Envelope bounds from Coulomb and oscillator tangents

(a) A particle in three dimensions has H = −∇² + V with V = ln(r² + 1)/2 + 2√(r² + 1) (ħ²/2m = 1). E(n, ℓ) is the level with n radial nodes and angular momentum ℓ. Enclose E(0, 1), E(0, 8) and E(2, 1).
(b) As in (a), with V = ln(r² + 1)/2 + 4√(r² + 1).
(c) As in (a), with V = ln(r² + 1)/2 + 8√(r² + 1).

Bounds are rounded outwards (lower ones down, upper ones up). Percentage gaps come from the rounded numbers as printed.

(a) Here V′ = r/(r² + 1) + 2r/√(r² + 1), and
  (r²V′)′ = 2r²(2r² + 3)/(r² + 1)^(3/2) + r²(r² + 3)/(r² + 1)² ≥ 0
  (V′/r)′ = −2r/(r² + 1)^(3/2) − 2r/(r² + 1)² ≤ 0
So V is convex in −1/r and concave in r². It lies above each tangent A − Z/r, with levels A − Z²/(2n + 2ℓ + 2)², and below each tangent B + ω²r², with levels B + ω(4n + 2ℓ + 3).

E(0, 1). The best Coulomb contact solves r³V′ = 8, near r = 1.55. At r = 3/2, Z = r²V′ = 27/26 + 27√13/26 and A = V + rV′ = 9/13 + 22√13/13 + ln(13/4)/2, so E ≥ 9/13 + 22√13/13 + ln(13/4)/2 − (27/104 + 27√13/104)² > 5.95. For the oscillator r³V′ = 25/2 near 1.79. At r = 5/3, ω² = V′/(2r) = 9/68 + 3√34/34 and B = V − rV′/2 = −25/68 + 43√34/102 + ln(34/9)/2, so E ≤ −25/68 + 43√34/102 + ln(34/9)/2 + 5√(9/68 + 3√34/34) < 6.78.

E(0, 8). The best Coulomb contact solves r³V′ = 162, near r = 4.21. At r = 17/4, Z = r²V′ = 4913/1220 + 4913√305/2440 and A = V + rV′ = 289/305 + 297√305/305 + ln(305/16)/2, so E ≥ 289/305 + 297√305/305 + ln(305/16)/2 − (4913/21960 + 4913√305/43920)² > 14.68. For the oscillator r³V′ = 361/2 near 4.37. At r = 9/2, ω² = V′/(2r) = 2/85 + 2√85/85 and B = V − rV′/2 = −81/170 + 89√85/170 + ln(85/4)/2, so E ≤ −81/170 + 89√85/170 + ln(85/4)/2 + 19√(2/85 + 2√85/85) < 15.20.

E(2, 1). The best Coulomb contact solves r³V′ = 32, near r = 2.44. At r = 5/2, Z = r²V′ = 125/58 + 125√29/58 and A = V + rV′ = 25/29 + 54√29/29 + ln(29/4)/2, so E ≥ 25/29 + 54√29/29 + ln(29/4)/2 − (125/464 + 125√29/464)² > 8.92. For the oscillator r³V′ = 169/2 near 3.38. At r = 7/2, ω² = V′/(2r) = 2/53 + 2√53/53 and B = V − rV′/2 = −49/106 + 57√53/106 + ln(53/4)/2, so E ≤ −49/106 + 57√53/106 + ln(53/4)/2 + 13√(2/53 + 2√53/53) < 12.02.

The bounds, and their gap as a share of the state's kinetic energy, are
level | lower | upper | numerical (uncertified) | kinetic energy (uncertified) | gap
E(0, 1) | 5.95 | 6.78 | 6.595 | 1.86 | 45%
E(0, 8) | 14.68 | 15.20 | 15.053 | 4.69 | 11%
E(2, 1) | 8.92 | 12.02 | 11.392 | 3.46 | 90%

(b) Here V′ = r/(r² + 1) + 4r/√(r² + 1), and
  (r²V′)′ = 4r²(2r² + 3)/(r² + 1)^(3/2) + r²(r² + 3)/(r² + 1)² ≥ 0
  (V′/r)′ = −4r/(r² + 1)^(3/2) − 2r/(r² + 1)² ≤ 0
So V is convex in −1/r and concave in r².

E(0, 1). The best Coulomb contact solves r³V′ = 8, near r = 1.30. At r = 4/3, Z = r²V′ = 1472/225 and A = V + rV′ = 868/75 + ln(25/9)/2, so E ≥ 868/75 + ln(25/9)/2 − (368/225)² > 9.40. For the oscillator r³V′ = 25/2 near 1.49. At r = 3/2, ω² = V′/(2r) = 2/13 + 4√13/13 and B = V − rV′/2 = −9/26 + 17√13/13 + ln(13/4)/2, so E ≤ −9/26 + 17√13/13 + ln(13/4)/2 + 5√(2/13 + 4√13/13) < 10.58.

E(0, 8). The best Coulomb contact solves r³V′ = 162, near r = 3.40. At r = 10/3, Z = r²V′ = 1000/327 + 4000√109/981 and A = V + rV′ = 100/109 + 836√109/327 + ln(109/9)/2, so E ≥ 100/109 + 836√109/327 + ln(109/9)/2 − (500/2943 + 2000√109/8829)² > 22.43. For the oscillator r³V′ = 361/2 near 3.53. At r = 7/2, ω² = V′/(2r) = 2/53 + 4√53/53 and B = V − rV′/2 = −49/106 + 57√53/53 + ln(53/4)/2, so E ≤ −49/106 + 57√53/53 + ln(53/4)/2 + 19√(2/53 + 4√53/53) < 23.22.

E(2, 1). The best Coulomb contact solves r³V′ = 32, near r = 2.00. At r = 2, Z = r²V′ = 8/5 + 32√5/5 and A = V + rV′ = 4/5 + 36√5/5 + (1/2) ln 5, so E ≥ 4/5 + 36√5/5 + (1/2) ln 5 − (1/5 + 4√5/5)² > 13.74. For the oscillator r³V′ = 169/2 near 2.75. At r = 3, ω² = V′/(2r) = 1/20 + √10/5 and B = V − rV′/2 = −9/20 + 11√10/5 + (1/2) ln 10, so E ≤ −9/20 + 11√10/5 + (1/2) ln 10 + 13√(1/20 + √10/5) < 18.40.

The bounds, and their gap as a share of the state's kinetic energy, are
level | lower | upper | numerical (uncertified) | kinetic energy (uncertified) | gap
E(0, 1) | 9.40 | 10.58 | 10.367 | 2.70 | 44%
E(0, 8) | 22.43 | 23.22 | 23.020 | 7.18 | 11%
E(2, 1) | 13.74 | 18.40 | 17.545 | 5.23 | 89%

(c) Here V′ = r/(r² + 1) + 8r/√(r² + 1), and
  (r²V′)′ = 8r²(2r² + 3)/(r² + 1)^(3/2) + r²(r² + 3)/(r² + 1)² ≥ 0
  (V′/r)′ = −8r/(r² + 1)^(3/2) − 2r/(r² + 1)² ≤ 0
So V is convex in −1/r and concave in r².

E(0, 1). The best Coulomb contact solves r³V′ = 8, near r = 1.08. At r = 9/8, Z = r²V′ = 729/1160 + 729√145/1160 and A = V + rV′ = 81/145 + 226√145/145 + ln(145/64)/2, so E ≥ 81/145 + 226√145/145 + ln(145/64)/2 − (729/4640 + 729√145/4640)² > 15.53. For the oscillator r³V′ = 25/2 near 1.23. At r = 4/3, ω² = V′/(2r) = 129/50 and B = V − rV′/2 = 656/75 + ln(25/9)/2, so E ≤ 656/75 + ln(25/9)/2 + 5√(129/50) < 17.29.

E(0, 8). The best Coulomb contact solves r³V′ = 162, near r = 2.74. At r = 11/4, Z = r²V′ = 1331/548 + 1331√137/274 and A = V + rV′ = 121/137 + 516√137/137 + ln(137/16)/2, so E ≥ 121/137 + 516√137/137 + ln(137/16)/2 − (1331/9864 + 1331√137/4932)² > 35.19. For the oscillator r³V′ = 361/2 near 2.84. At r = 11/4, ω² = V′/(2r) = 8/137 + 16√137/137 and B = V − rV′/2 = −121/274 + 153√137/137 + ln(137/16)/2, so E ≤ −121/274 + 153√137/137 + ln(137/16)/2 + 19√(8/137 + 16√137/137) < 36.39.

E(2, 1). The best Coulomb contact solves r³V′ = 32, near r = 1.64. At r = 3/2, Z = r²V′ = 27/26 + 54√13/13 and A = V + rV′ = 9/13 + 88√13/13 + ln(13/4)/2, so E ≥ 9/13 + 88√13/13 + ln(13/4)/2 − (27/208 + 27√13/52)² > 21.68. For the oscillator r³V′ = 169/2 near 2.23. At r = 2, ω² = V′/(2r) = 1/10 + 4√5/5 and B = V − rV′/2 = −2/5 + 24√5/5 + (1/2) ln 5, so E ≤ −2/5 + 24√5/5 + (1/2) ln 5 + 13√(1/10 + 4√5/5) < 29.01.

The bounds, and their gap as a share of the state's kinetic energy, are
level | lower | upper | numerical (uncertified) | kinetic energy (uncertified) | gap
E(0, 1) | 15.53 | 17.29 | 17.019 | 3.96 | 44%
E(0, 8) | 35.19 | 36.39 | 36.094 | 11.1 | 11%
E(2, 1) | 21.68 | 29.01 | 27.848 | 7.97 | 92%